Building Bazley's bound for ¹Σ⁺, ³Σ⁺ and ³Π in NeH⁹⁺ at R = 0.3 bohr

Two electrons move in the continuum around fixed nuclei: Ne and H are a distance R apart, where R = 0.3. In atomic units Ĥ = h₁ + h₂ + 1/r₁₂, with h = −∇²/2 − 10/r_Ne − 1/r_H. Energies omit the nuclear repulsion, 10/0.3 ≈ 33.333. The point group is C∞v, of whose rotations about the z axis only multiples of 45° are used to sort the states. In each of the sectors ¹Σ⁺ (totally symmetric), ³Σ⁺ and ³Π (transforming like x), the levels are E₀ ≤ E₁ ≤ …, with each multiplet counted once. Which configurations carry the lower bound on E₀?

Bounds are rounded outwards (lower ones down, upper ones up). Gaps and percentages come from the printed numbers.

The states of h below −3.2 are counted by the eigenvalues above 1 of its Birman–Schwinger kernel. Expanding that in 1300 Sturmians, with a bound on the rest, shows that eigenvalue number 31 is at most 0.876, so there are only 30: 10×σ + 6×π + 3×δ + φ. Gaussian orbitals |i⟩ approximate those, and 3×π + 5×σ + δ more, marked °, allow for correlation. Bounds on their residuals prove h ≥ Σ eᵢ|i⟩⟨i| − 3.2(1 − P), where P projects on all 43. These are the main ones used below, with their radius about the centre of charge, their mean inverse distance from each kind of centre (which shows where they sit) and their e:

orbital | √⟨r²⟩ | ⟨1/r_Ne⟩ | ⟨1/r_H⟩ | e
1σ | 0.174 | 10.01 | 3.35 | −53.334
2σ | 0.501 | 2.79 | 3.54 | −15.773
1π | 0.517 | 2.63 | 2.13 | −14.570
3σ | 0.616 | 2.58 | 1.59 | −14.061
4σ | 1.2 | 1.23 | 1.41 | −6.882
5σ | 1.0 | 1.25 | 1.33 | −6.812
2π | 1.0 | 1.23 | 1.25 | −6.749
3π | 1.2 | 1.19 | 1.04 | −6.560
6σ | 1.4 | 1.17 | 0.86 | −6.393
7σ | 2.2 | 0.69 | 0.76 | −3.845
6π | 2.3 | 0.67 | 0.61 | −3.713
10σ | 2.4 | 0.66 | 0.53 | −3.640
7π° | 1.2 | 2.05 | 1.61 | −0.609
11σ° | 1.2 | 2.05 | 2.72 | −0.603
12σ° | 1.1 | 2.58 | 1.74 | −0.083
14σ° | 0.30 | 7.43 | 3.73 | 31.535
9π° | 0.30 | 7.55 | 2.99 | 31.662
15σ° | 0.26 | 17.72 | 3.20 | 46.998

Without repulsion a configuration has its bare energy, the sum of its e. A state with an electron outside P is only known to lie above −53.334 − 3.2 = −56.534, a ceiling on every bound from these orbitals. Bazley's projection restores part of the repulsion: by Cauchy–Schwarz, 1/r₁₂ is at least the operator that is (Q r₁₂ Q)⁻¹ on a set Q of configurations and 0 elsewhere, so that replacement lowers every level. A bound is set either by an eigenvalue of the matrix inside Q or by something left outside. Q starts from the lowest configuration. Each later step adds the lowest one outside if that holds the bound down, and otherwise the one that gains most at that step. The first few give a certificate: with their bare energies D on a diagonal and a rounded matrix M ≥ Q r₁₂ Q, completing squares in D + M⁻¹ − x leaves as many negative ones as there are eigenvalues below x. That is done with the exact M⁻¹ and shown rounded, without terms under 0.0005, and rounding M and x can leave it a little below the table's row for the same configurations. The conclusions use each table's last row, and not these short certificates.

¹Σ⁺ has 15·16/2 (σ⊗σ) + 9·10/2 (π⊗π) + 4·5/2 (δ⊗δ) + 1·2/2 (φ⊗φ) = 176 configurations. From above, 128 correlated Gaussians give −100.5493, which leaves 6.1187 to recover from bare (1σ)².

added to Q | its bare energy | bound set by | E₀ ≥ | recovered
(1σ)² | −53.334 − 53.334 = −106.668 | Q's matrix | −102.084 | 74.9%
1σ 15σ° | −53.334 + 46.998 = −6.336 | Q's matrix | −101.966 | 76.8%
1σ 3σ | −53.334 − 14.061 = −67.395 | Q's matrix | −101.821 | 79.2%
1σ 12σ° | −53.334 − 0.083 = −53.417 | Q's matrix | −101.735 | 80.6%
1σ 6σ | −53.334 − 6.393 = −59.727 | Q's matrix | −101.657 | 81.9%
1σ 10σ | −53.334 − 3.640 = −56.974 | Q's matrix | −101.573 | 83.3%
1σ 2σ | −53.334 − 15.773 = −69.107 | Q's matrix | −101.512 | 84.3%
all 176 |  | Q's matrix | −100.970 | 93.1%

For the first three, with x = −101.84:

rows of M | rows of M⁻¹, to four decimals | diagonal of D + M⁻¹ − x
0.219  −0.037  −0.056 | 4.8433  0.8452  0.5252 | 0.0153
−0.037  0.235  −0.037 | 0.8452  4.4463  0.3678 | 99.9503
−0.056  −0.037  0.576 | 0.5252  0.3678  1.8108 | 36.2558

The quadratic form is about 99.950(v₂ + 0.008v₁ + 0.004v₃)² + 36.254(v₃ + 0.014v₁)² + 0.0006v₁². Outside Q nothing is below 1σ 2σ at −69.107, so E₀ ≥ −101.84, against the table's −101.821.

³Σ⁺ has 15·14/2 (σ⊗σ) + 9·8/2 (π⊗π) + 4·3/2 (δ⊗δ) = 147 configurations. From above, 256 correlated Gaussians give −66.8160, which leaves 2.2910 to recover from bare 1σ 2σ.

added to Q | its bare energy | bound set by | E₀ ≥ | recovered
1σ 2σ | −53.334 − 15.773 = −69.107 | 1σ 3σ | −67.395 | 74.7%
1σ 3σ | −53.334 − 14.061 = −67.395 | Q's matrix | −67.144 | 85.7%
1σ 4σ | −53.334 − 6.882 = −60.216 | Q's matrix | −67.086 | 88.2%
1σ 11σ° | −53.334 − 0.603 = −53.937 | Q's matrix | −67.051 | 89.7%
1σ 7σ | −53.334 − 3.845 = −57.179 | Q's matrix | −67.012 | 91.4%
1σ 14σ° | −53.334 + 31.535 = −21.799 | Q's matrix | −66.995 | 92.2%
1σ 12σ° | −53.334 − 0.083 = −53.417 | Q's matrix | −66.979 | 92.9%
all 147 |  | Q's matrix | −66.843 | 98.8%

For the first three, with x = −67.091:

rows of M | rows of M⁻¹, to four decimals | diagonal of D + M⁻¹ − x
0.510  −0.034  −0.137 | 2.0328  0.1081  0.2414 | 0.0168
−0.034  0.590  0.022 | 0.1081  1.7019  −0.0198 | 1.3979
−0.137  0.022  1.144 | 0.2414  −0.0198  0.9034 | 7.7784

The quadratic form is about 7.778(v₃ + 0.031v₁ − 0.003v₂)² + 1.398(v₂ + 0.078v₁)² + 0.0009v₁². Outside Q nothing is below 1σ 5σ at −60.146, so E₀ ≥ −67.091, against the table's −67.086.

³Π has 15·9 (σ⊗π) + 9·4 (π⊗δ) + 4·1 (δ⊗φ) = 175 configurations. From above, 128 correlated Gaussians give −65.6113, which leaves 2.2927 to recover from bare 1σ 1π.

added to Q | its bare energy | bound set by | E₀ ≥ | recovered
1σ 1π | −53.334 − 14.570 = −67.904 | Q's matrix | −65.957 | 84.9%
1σ 3π | −53.334 − 6.560 = −59.894 | Q's matrix | −65.892 | 87.8%
1σ 7π° | −53.334 − 0.609 = −53.943 | Q's matrix | −65.849 | 89.6%
1σ 6π | −53.334 − 3.713 = −57.047 | Q's matrix | −65.797 | 91.9%
1σ 9π° | −53.334 + 31.662 = −21.672 | Q's matrix | −65.773 | 92.9%
1π 3σ | −14.570 − 14.061 = −28.631 | Q's matrix | −65.760 | 93.5%
1σ 2π | −53.334 − 6.749 = −60.083 | Q's matrix | −65.754 | 93.8%
all 175 |  | Q's matrix | −65.640 | 98.7%

For the first three, with x = −65.855:

rows of M | rows of M⁻¹, to four decimals | diagonal of D + M⁻¹ − x
0.515  −0.149  −0.081 | 2.0675  0.3035  0.2414 | 0.0185
−0.149  1.170  −0.195 | 0.3035  0.9299  0.2193 | 6.8909
−0.081  −0.195  0.939 | 0.2414  0.2193  1.1313 | 13.0433

The quadratic form is about 13.043(v₃ + 0.019v₁ + 0.017v₂)² + 6.887(v₂ + 0.043v₁)² + 0.0010v₁². Outside Q nothing is below 1σ 2π at −60.083, so E₀ ≥ −65.855, against the table's −65.849.

Taking out of the full Q every configuration with an orbital of one symmetry lowers the bounds by:

orbitals | ¹Σ⁺ | ³Σ⁺ | ³Π
σ | 5.698 (to bare (1σ)²) | 2.264 (to bare 1σ 2σ) | 2.264 (to bare 1σ 1π)
π | 0.208 | 0.030 | 2.264 (to bare 1σ 1π)
δ | 0.003 | under 0.001 | 0.028
φ | under 0.001 | unused | under 0.001

The full bounds took 16 s. In the vector that attains each (uncertified), the slack comes from the projected repulsion and from replacing h by e. Those two parts reach from the unrounded bound up to that vector's own true energy, and so need not add up to the gap to the Gaussians' upper bound. That gap is also given relative to the ionization energy (the ion's ground energy, from a separate trial function, less this level's upper bound: −53.327 + 100.549 = 47.222 for ¹Σ⁺, −53.327 + 66.816 = 13.489 for ³Σ⁺, −53.327 + 65.611 = 12.284 for ³Π).

sector | leading weights | true − projected repulsion | ⟨h₁ + h₂⟩ − bare | gap
¹Σ⁺ | (1σ)² 0.998, 1σ 3σ 0.00068, 1σ 2σ 0.00027 | 6.0167 − 5.6006 = 0.4161 | 0.0195 | 0.4207 (0.89%)
³Σ⁺ | 1σ 2σ 0.984, 1σ 3σ 0.010, 1σ 4σ 0.0028 | 2.2096 − 2.1914 = 0.0182 | 0.0152 | 0.0270 (0.20%)
³Π | 1σ 1π 0.993, 1σ 3π 0.0042, 1σ 7π° 0.0010 | 2.2175 − 2.1984 = 0.0191 | 0.0151 | 0.0287 (0.23%)